Frustrating spins 1 on a 7-site fragment of the face-centred cubic lattice

All 7 sites have spin s = 1. H = Σ J Sᵢ·Sⱼ over 10 bonds:
J = 2 on 5–6, 6–7
J = 1 on 1–2, 2–4, 2–6, 3–4, 4–5, 4–7
J = x on 2–5, 5–7
As x rises from 0, bound the first point x* at which the ground state's total spin changes.

Bounds are rounded outwards (lower ones down, upper ones up), and the intercepts and slopes of the states' lines are rounded up. Percentages come from the printed bounds.

Write H = A + xB. For x ≤ 0, Lieb–Mattis applies to the sublattices {1,4,6} and {2,3,5,7}, of spins 3×1 = 3 and 4×1 = 4, so S = 1. Let E be the lowest energy with S = 1, and F that of the other 7 sectors. Certified diagonalization (<0.1 s) gives, at x = 0:
S | multiplets | energy ≥ | slope ⟨B⟩ ≤
0 | 36 | −12.040 | 1.866
1 | 91 | −13.177 | 1.890
2 | 105 | −12.488 | 1.873
3 | 84 | −11.008 | 1.979
4 | 49 | −7.761 | 1.987
The 3 sectors left out have energy ≥ −3.295.

Split B into solvable pieces, with S(…) summing spins:
  S₅·S(2,7) ≥ −1×(2 + 1) = −3
So B ≥ −3. By Weyl, F ≥ −12.488 − 3x while E's state at x = 0 gives E ≤ −13.176 + 1.89x, so x* ≥ 0.688/4.89 ≥ 0.140.

E and F are concave, so they lie above their chords and below their states' lines ⟨A⟩ + x⟨B⟩. The spin holds while one of E's lines is under F's chords, and has changed once one of F's lines is under E's chords. A coarse scan first finds the spin changed at x = 1.5, so start there.
x = 1.5: E ≥ −11.484 with line −9.981 − 1.001x, and F ≥ −11.708 (S = 0) with line −9.841 − 1.244x.
  −13.176 + 1.89x minus F's chord is −0.688 at 0 and 1.367 at 1.5, so x* ≥ 1.5×0.688/2.055 ≥ 0.50.
  −9.841 − 1.244x minus E's chord is 3.336 at 0 and −0.223 at 1.5, so x* ≤ 1.5×3.336/3.559 ≤ 1.41.
x = 1: E ≥ −11.442 with line −12.654 + 1.214x, and F ≥ −11.137 (S = 0) with line −10.119 − 1.017x.
  [0, 1] is safe: at worst, where two of E's lines meet at 0.522/0.676, −11.716 < −11.445.
  −12.654 + 1.214x minus F's chord is −0.303 at 1 and 0.875 at 1.5, so x* ≥ 1 + 0.5×0.303/1.178 ≥ 1.12.
  −9.841 − 1.244x minus E's chord is 0.357 at 1 and −0.223 at 1.5, so x* ≤ 1 + 0.5×0.357/0.58 ≤ 1.31.
x = 1.2: E ≥ −11.302 with line −11.382 + 0.068x, and F ≥ −11.353 (S = 0) with line −10 − 1.126x.
  −11.382 + 0.068x minus F's chord is −0.177 at 1 and 0.0526 at 1.2, so x* ≥ 1 + 0.2×0.177/0.2296 ≥ 1.154.
  −10 − 1.126x minus E's chord is 0.316 at 1 and −0.0492 at 1.2, so x* ≤ 1 + 0.2×0.316/0.3652 ≤ 1.174.
x = 1.16: E ≥ −11.3093 with line −11.706 + 0.3421x, and F ≥ −11.3077 (S = 0) with line −10.0202 − 1.1098x.
  [1, 1.16] is safe: at worst, at 1.16, −11.309 < −11.308.
  −11.706 + 0.3421x minus F's chord is −0.001464 at 1.16 and 0.05752 at 1.2, so x* ≥ 1.16 + 0.04×0.001464/0.058984 ≥ 1.1609.
  −10.0202 − 1.1098x minus E's chord is 0.001732 at 1.16 and −0.04996 at 1.2, so x* ≤ 1.16 + 0.04×0.001732/0.051692 ≤ 1.1614.

So 1.1609 ≤ x* ≤ 1.1614. The width is 0.043% of the lower end, and Weyl's bound reached 12% of that end. Classical spins start to cant near 0.907. Further diagonalization finds a ground state with S = 0 at x = 1.17, 1.5 and 2; S = 1 at x = 3, 5 and 10.